Squares of differential operators for a quartic dispersion

(a) On the line, with p = −i d/dx, let H = p⁴ − 4p² + x⁴. Enclose E₀, the infimum of ⟨H⟩.
(b) As in (a), with H = p⁴ − 4p² + 2x⁴.
(c) As in (a), with H = p⁴ − 4p² + 3x⁴.

Bounds are rounded outwards (lower ones down, upper ones up). Gaps and percentages come from the rounded numbers as printed.

(a) H is real, so take ψ real. Products are reduced by parts: ∫fψψ′ = −½∫f′ψ², ∫fψ′ψ″ = −½∫f′ψ′² and ∫fψψ″ = ∫(½f″ψ² − fψ′²).

The squares
  ‖ψ″ + 2ψ‖² = ⟨p⁴ − 4p² + 4⟩
  ‖x²ψ‖² = ⟨x⁴⟩
add up to ⟨H + 4⟩, so E₀ ≥ −4.

Mixing xψ′ into the squares does better:
  ‖ψ″ + x²ψ + (7/5)xψ′ + (37/25)ψ‖² = ⟨p⁴ − (1/25)px²p − (109/25)p² + x⁴ − (31/25)x² + 1324/625⟩
  (1/25)‖xψ′ + (1/5)ψ‖² = ⟨(1/25)px²p − 4/625⟩
  (9/25)‖ψ′ + (16/9)xψ‖² = ⟨(9/25)p² + (256/225)x² − 16/25⟩
  (23/225)‖xψ‖² = ⟨(23/225)x²⟩
These add up to ⟨H + 184/125⟩, so E₀ ≥ −184/125 = −1.472.

The state e^(−3x²/4) has ⟨p⁴⟩ = 27/16, ⟨p²⟩ = 3/4 and ⟨x⁴⟩ = 1/3, so E₀ ≤ 27/16 − 3 + 1/3 = −47/48 < −0.979.

The state (1 − x²/3)e^(−x²/2) has ⟨p⁴⟩ = 91/36, ⟨p²⟩ = 55/54 and ⟨x⁴⟩ = 11/36, so E₀ ≤ 91/36 − 110/27 + 11/36 = −67/54 < −1.240.

So −1.472 ≤ E₀ ≤ −1.240, a gap of 8.7% of the height above the least value of H's Weyl symbol (2.68). Numerically (uncertified) E₀ ≈ −1.3224. On the same scale the lower bounds −4.000 and −1.472 miss it by 100% and 5.6%, and the upper bounds −0.979 and −1.240 by 13% and 3.1%.

(b) The squares
  ‖ψ″ + 2ψ‖² = ⟨p⁴ − 4p² + 4⟩
  2‖x²ψ‖² = ⟨2x⁴⟩
add up to ⟨H + 4⟩, so E₀ ≥ −4.

Mixing xψ′ into the squares does better:
  ‖ψ″ + (7/5)x²ψ + (33/20)xψ′ + (31/20)ψ‖² = ⟨p⁴ − (31/400)px²p − (19/4)p² + (49/25)x⁴ − (259/100)x² + 529/200⟩
  (1/25)‖x²ψ + xψ′ − (1/2)ψ‖² = ⟨(1/25)px²p + (1/25)x⁴ − (4/25)x² + 3/100⟩
  (3/80)‖xψ′ + (1/3)ψ‖² = ⟨(3/80)px²p − 1/120⟩
  (3/4)‖ψ′ + (28/15)xψ‖² = ⟨(3/4)p² + (196/75)x² − 7/5⟩
  (41/300)‖xψ‖² = ⟨(41/300)x²⟩
These add up to ⟨H + 19/15⟩, so E₀ ≥ −19/15 > −1.27.

The state e^(−x²) has ⟨p⁴⟩ = 3, ⟨p²⟩ = 1 and ⟨x⁴⟩ = 3/16, so E₀ ≤ 3 − 4 + 3/8 = −5/8 < −0.62.

The state (1 − x²/3)e^(−x²/2) has ⟨p⁴⟩ = 91/36, ⟨p²⟩ = 55/54 and ⟨x⁴⟩ = 11/36, so E₀ ≤ 91/36 − 110/27 + 11/18 = −101/108 < −0.93.

So −1.27 ≤ E₀ ≤ −0.93, a gap of 12% of the height above the least value of H's Weyl symbol (2.95). Numerically (uncertified) E₀ ≈ −1.049. On the same scale the lower bounds −4.00 and −1.27 miss it by 100% and 7.5%, and the upper bounds −0.62 and −0.93 by 15% and 4.0%.

(c) The squares
  ‖ψ″ + 2ψ‖² = ⟨p⁴ − 4p² + 4⟩
  3‖x²ψ‖² = ⟨3x⁴⟩
add up to ⟨H + 4⟩, so E₀ ≥ −4.

Mixing xψ′ into the squares does better:
  ‖ψ″ + (69/40)x²ψ + (37/20)xψ′ + (63/40)ψ‖² = ⟨p⁴ − (11/400)px²p − 5p² + (4761/1600)x⁴ − (207/50)x² + 4827/1600⟩
  (39/1600)‖x²ψ + (14/39)xψ′ − (9/13)ψ‖² = ⟨(49/15600)px²p + (39/1600)x⁴ − (3/50)x² + 369/20800⟩
  (19/780)‖xψ′ − (6/19)ψ‖² = ⟨(19/780)px²p + 5/494⟩
  ‖ψ′ + (81/40)xψ‖² = ⟨p² + (6561/1600)x² − 81/40⟩
  (159/1600)‖xψ‖² = ⟨(159/1600)x²⟩
These add up to ⟨H + 155/152⟩, so E₀ ≥ −155/152 > −1.02.

The state e^(−x²) has ⟨p⁴⟩ = 3, ⟨p²⟩ = 1 and ⟨x⁴⟩ = 3/16, so E₀ ≤ 3 − 4 + 9/16 = −7/16 < −0.43.

The state (1 − x²/4)e^(−5x²/8) has ⟨p⁴⟩ = 13425/5312, ⟨p²⟩ = 635/664 and ⟨x⁴⟩ = 84/415, so E₀ ≤ 13425/5312 − 635/166 + 252/415 < −0.69.

So −1.02 ≤ E₀ ≤ −0.69, a gap of 10% of the height above the least value of H's Weyl symbol (3.17). Numerically (uncertified) E₀ ≈ −0.829. On the same scale the lower bounds −4.00 and −1.02 miss it by 100% and 6.0%, and the upper bounds −0.43 and −0.69 by 13% and 4.4%.